Barta bounds for the 2pπ level of NeLi¹²⁺ at R = 0.8

An electron in ℝ³ has H = −½Δ − 10/r_A − 3/r_B in atomic units, with A and B fixed 0.8 apart. With ξ = (r_A+r_B)/0.8 and η = (r_B−r_A)/0.8, 2pπ is ρe^(iφ)f(ξ)g(η), in cylindrical ρ and φ, where f has no node and g has no node. We enclose its energy E without any integral.

Bounds are rounded outwards (lower ones down, upper ones up). Gaps come from the printed bounds.

The atomic ψ = ρe^(iφ)exp(−5r_A) has Hψ/ψ = −25/2 − 3/r_B, which has no floor. With both cusps, ρe^(iφ)exp(−5r_A − (3/2)r_B) has Hψ/ψ = −109/8 − (15/2)cos θ, where AB subtends θ at the electron, so −169/8 ≤ E ≤ −49/8.

For E = −(25/8)p², 2r_Ar_B(H−E) acts on fg as the sum of
X = −(ξ²−1)∂² − 4ξ∂ + p²(ξ²−1) − 10.4ξ and Y = −(1−η²)∂² + 4η∂ + p²(1−η²) − 5.6η.
X's lowest eigenvalue α and Y's lowest β grow with p and cancel at 2pπ, so α + β ≥ 0 at some p proves E ≥ −(25/8)p². By Barta's inequality they lie within the ranges of Xf/f and Yg/g for positive trial functions.

From below, take p = 2.3, t = (ξ−1)/(ξ+1) in [0,1), and f = (ξ+1)^(0.27) e^(−2.3ξ)h(t). Then Xf/f has the term (4.6×2.27 − 10.4)ξ ≥ 0.042, and the rest is −1.782 − 0.343t − [t(1−t)²h″ + (2 − 10.66t − 0.54t²)h′]/h. Put h = exp(∫v dt) with v = 0.03. That makes the rest
−1.842 − 0.024t + 0.018t² − 0.0009t³,
whose turning and end values are −1.842 at t = 0, −1.850 at 0.70 and −1.849 at 1. Adding the ξ term's 0.042, α ≥ −1.81.
Put g = exp(∫v dη) with v = 1.47 + 0.55η. Then Yg/g = 5.29 − 5.6η − 5.29η² − (1−η²)(2.711 + 1.617η + 0.303η²) + 4η(1.47 + 0.55η)
= 2.579 − 1.337η − 0.682η² + 1.617η³ + 0.303η⁴,
whose turning and end values are 1.920 at η = −1, 2.910 at −0.42, 1.918 at 0.62 and 2.480 at 1. So β ≥ 1.91, α + β ≥ 0.1, and E ≥ −(25/8)(2.3)² ≥ −16.54. Here and below, coefficients are shown rounded, but each step and value uses the exact ones.

From above, take p = 2.25, and f = (ξ+1)^(0.31) e^(−2.25ξ)h(t). Then Xf/f has the term (4.5×2.31 − 10.4)ξ ≤ −0.005, and the rest is −2.015 − 0.4061t − [t(1−t)²h″ + (2 − 10.38t − 0.62t²)h′]/h. Put h = exp(∫v dt) with v = 0.04. That makes the rest
−2.095 + 0.0075t + 0.028t² − 0.0016t³,
which runs from −2.0950 at t = 0 to −2.0611 at 1. Adding the ξ term's −0.005, α ≤ −2.066.
Put g = exp(∫v dη) with v = 1.72 + 0.18η. Then Yg/g = 5.0625 − 5.6η − 5.0625η² − (1−η²)(3.1384 + 0.6192η + 0.0324η²) + 4η(1.72 + 0.18η)
= 1.9241 + 0.6608η − 1.2365η² + 0.6192η³ + 0.0324η⁴,
whose turning and end values are −0.5600 at η = −1, 2.0313 at 0.38, 1.9894 at 0.87 and 2.0000 at 1. So β ≤ 2.032, α + β ≤ −0.034, and E ≤ −(25/8)(2.25)² ≤ −15.82.

At p = 2.3, α's floor −1.81 becomes −2.09 without the coefficient 0.03. At p = 2.3, β's floor 1.91 becomes −3.40 without the coefficient 1.47 and −0.28 without the coefficient 0.55. Without (ξ+1)^(0.27), Xf/f would fall like −1.2ξ and give no bound.

Tuning p and the polynomials in the two exponents, of the listed degrees in t and η, gives these bounds on E. It starts from a fit to the finite-difference results below. The slack is how far the floors lie under α and β at the true p.
degrees | lower | upper | gap/(−E) | slack under α, β | time
0, 0 | −42.9 | −9.1 | 211% | 0.3, 8 | 4 ms
0, 1 | −21.2 | −15.6 | 35% | 0.3, 2 | 30 ms
1, 2 | −16.32 | −15.93 | 2.4% | 0.0002, 0.2 | 70 ms
1, 3 | −16.051 | −15.985 | 0.41% | 0.0002, 0.03 | 70 ms
2, 4 | −16.0054 | −16.0000 | 0.034% | 5×10⁻⁶, 0.002 | 0.1 s
3, 6 | −16.00260 | −16.00218 | 0.0026% | <10⁻⁶, 0.0001 | 0.1 s
4, 8 | −16.002454 | −16.002441 | 8.1×10⁻⁵% | <10⁻⁶, 4×10⁻⁶ | 0.2 s

Finite differences, uncertified, give E ≈ −16.0024 and α = −β ≈ −2.017. At degree 2, the best Yg/g touches its floor at −1.00 (weight 0.08) and 0.63 (weight 0.92), the weights being the Lagrange multipliers of the search for the highest floor. As a distribution these have ⟨η⟩ = 0.50 and ⟨η²⟩ = 0.45, against the true 0.54 and 0.39.